Is the ground state in a magnetic field rotationally symmetric?

(a) A particle in the plane has H = −∇² − BL + B²r²/4 + v, with L its angular momentum, B = 10 and v = r⁴ + 16/r. Let E(m) be its lowest energy with L = m. Without a field the ground state has m = 0. Prove or refute that it still has.
(b) As in (a), with v = 4r⁴ + 16/r.

Bounds are rounded outwards (lower ones down, upper ones up). Differences and percentages come from the rounded numbers as printed.

(a) For ψ = rᵐe^(imθ)f(r) with m ≥ 0, f is a radial function in 2m + 2 dimensions with V = v + B²r²/4 − mB, and E(−m) = E(m) + 2mB.

For m = 5, V = r⁴ + 25r² − 50 + 16/r. The state f = e^(−a²r²/2) has ⟨rⁿ⁺²⟩/⟨rⁿ⟩ = (n + 12)/(2a²) and ⟨r⟩ = 693√π/(512a), and kinetic energy 6a². So ⟨H⟩ = 6a² + 42/a⁴ + 150/a² − 50 + 63√π·a/16, which has a minimum near a = 2.17, and a = 9/4 gives E(5) ≤ 243/8 + 3584/2187 + 800/27 − 50 + 567√π/64 < 27.35.

For m = 0, V = r⁴ + 25r² + 16/r. For real W(r), integrating ‖ψ′ + Wψ‖² by parts gives H = A†A + U, with A = d/dr + W and U = V + div W − W², where div W = W′ + W/r (it is enough to treat ψ that vanish near r = 0). As A†A ≥ 0, E(0) ≥ inf U, and a number lies under U if the difference can be written with no negative term. With W = ar, U = r⁴ + (25 − a²)r² + 2a + 16/r, and inf U is largest near a = 1.97. For W = 2r,
  div W = 4 and W² = 4r²
  U = r⁴ + 21r² + 4 + 16/r
  r(U − 9135/256) = r⁵ + 21r³ − 8111r/256 + 16 = (r − 3/4)²(r³ + 3r²/2 + 8435r/432 + 256/9) + 683r³/216 ≥ 0
so E(0) ≥ 9135/256 > 35.68.

So the claim is false. Uncertified, the levels for m = 0 to 5 are 44.125, 36.532, 32.265, 29.708, 28.097 and 27.073. The proved E(0) − E(5) ≥ 35.68 − 27.35 = 8.33 is 49% of the numerical difference.

(b) For m = 4, V = 4r⁴ + 25r² − 40 + 16/r. The state f = e^(−a²r²/2) has ⟨rⁿ⁺²⟩/⟨rⁿ⟩ = (n + 10)/(2a²) and ⟨r⟩ = 315√π/(256a), and kinetic energy 5a². So ⟨H⟩ = 5a² + 120/a⁴ + 125/a² − 40 + 35√π·a/8, which has a minimum near a = 2.25, and a = 7/3 gives E(4) ≤ 245/9 + 9720/2401 + 1125/49 − 40 + 245√π/24 < 32.33.

For m = 0, V = 4r⁴ + 25r² + 16/r. With W = ar², U = (4 − a²)r⁴ + 25r² + 3ar + 16/r, and inf U is largest near a = 2.00. For W = 2r²,
  div W = 6r and W² = 4r⁴
  U = 25r² + 6r + 16/r
  r(U − 39) = 25r³ + 6r² − 39r + 16 = 25r(r − 3/5)² + 36(r − 2/3)² ≥ 0
so E(0) ≥ 39.

So the claim is false. Uncertified, the levels for m = 0 to 5 are 45.499, 38.135, 34.418, 32.623, 31.944 and 32.004. The proved E(0) − E(4) ≥ 39 − 32.33 = 6.67 is 49% of the numerical difference.